The spin of six strongly repelling electrons on a seven-site cluster with 13 bonds

The seven sites have one orbital each, and the 13 bonds are 1–2–3–4–5–6, 1–3, 1–4, 2–4, 2–5, 2–6, 2–7, 4–6 and 4–7. The Hamiltonian is H = −t Σ hᵢⱼ + U Σ nᵢ↑nᵢ↓, where hᵢⱼ = Σσ (c†ᵢσ cⱼσ + h.c.) hops along a bond. Here t = 1, so energies are in units of t.

This finite Hubbard model holds six electrons, and E(S) is its lowest energy with total spin S. Which spin does the ground state have at large U, and from which U on can that be proved?

Each U that suffices for the proof is rounded up, as are bounds marked ≤. Ratios come from the printed numbers.

The one-electron levels are −4.08387, −1, −0.21320, 1 (three times) and 2.29707. The fully polarized state fills the lowest six, for an energy of −2.2971 at any U. There is one hole, and the product of the matrix elements −t is negative around the loop through sites 1, 2 and 3, so Nagaoka's sign condition fails. Let T be the hopping, P project on states with no doubly occupied site, and Q = 1 − P. At U = ∞ only PTP is left.

S | multiplets in P | in Q | lowest of T | lowest of PTP
0 | 35 | 455 | −10.5941 | −2.8136
1 | 63 | 525 | −9.3809 | −2.8820
2 | 35 | 105 | −7.3809 | −2.7321
3 | 7 | 0 | −2.2971 | −2.2971

The triplet wins at U = ∞, and since that state feels no repulsion, its energy E* ≈ −2.8820 is an upper bound at every U. For another spin, let γ be the height of PTP above E*, and κ the depth of T below E*, so that Q(H − E*)Q ≥ U − κ. With B = QTP, the Schur complement shows that this spin lies above E* once U > κ + ‖B(PTP − E*)⁻¹B†‖, and more crudely once U > κ + ‖B‖²/γ. For S = 0 the crude value is about 7.7121 + 25.75/0.0684. Keeping all of QHQ gives the exact U at which the spin passes E*. Each value is rounded up and verified (0.09 s in all), and covers every larger U. S = 3 has no states in Q, and stays above E*.

S | κ | γ | ‖B‖² | U that suffices: crude | with the resolvent | with all of QHQ
0 | 7.7121 | 0.0684 | 25.75 | 385 | 361 | 352
2 | 4.4989 | 0.1499 | 20.00 | 138 | 133 | 128

So the ground state is a triplet for every U ≥ 352. The crude test asks for 1.09 times that, and the resolvent for 1.03 times. The triplet's own energy is lower at finite U, and an upper bound found at one U holds for all smaller U. Using it in place of E* extends the proof a step at a time.

from U | E(1) ≤ | first other spin to reach it | proved down to U
352 | −2.9397 | 0 | 191
191 | −2.9882 | 0 | 137
137 | −3.0298 | 0 | 111
111 | −3.0643 | 0 | 95
95 | −3.0948 | 0 | 84.5
84.5 | −3.1211 | 0 | 77.2
77.2 | −3.1435 | 0 | 71.8
71.8 | −3.1630 | 0 | 67.8

Together these prove S = 1 for all U ≥ 67.8, where we stop. Uncertified values of E(S) − E*, for the spins that depend on U, are:

U | S = 0 | S = 1 | S = 2
10 | −1.955 | −1.850 | −1.475
20 | −1.047 | −0.981 | −0.749
50 | −0.401 | −0.402 | −0.226
100 | −0.170 | −0.202 | −0.040
200 | −0.051 | −0.101 | 0.054
500 | 0.020 | −0.041 | 0.112
1000 | 0.044 | −0.020 | 0.131

Other electron numbers N < 7 go the same way.

N | E* | other S | κ | γ | ‖B‖² | U with the resolvent | with all of QHQ
2 | −6.4855 (S = 0) | 1 | −1.4016 | 1.4016 | 0.00 | 0 | 0
3 | −6.7143 (S = 1/2) | 3/2 | −1.4172 | 1.4172 | 0.00 | 0 | 0
4 | −6.2772 (S = 1) | 0 | 3.8905 | 0.0863 | 23.23 | 212 | 204
4 | the same | 2 | −1.9801 | 1.9801 | 0.00 | 0 | 0
5 | −5.3015 (S = 1/2) | 3/2 | 3.0794 | 0.5229 | 19.84 | 37.1 | 30.9
5 | the same | 5/2 | −2.0044 | 2.0044 | 0.00 | 0 | 0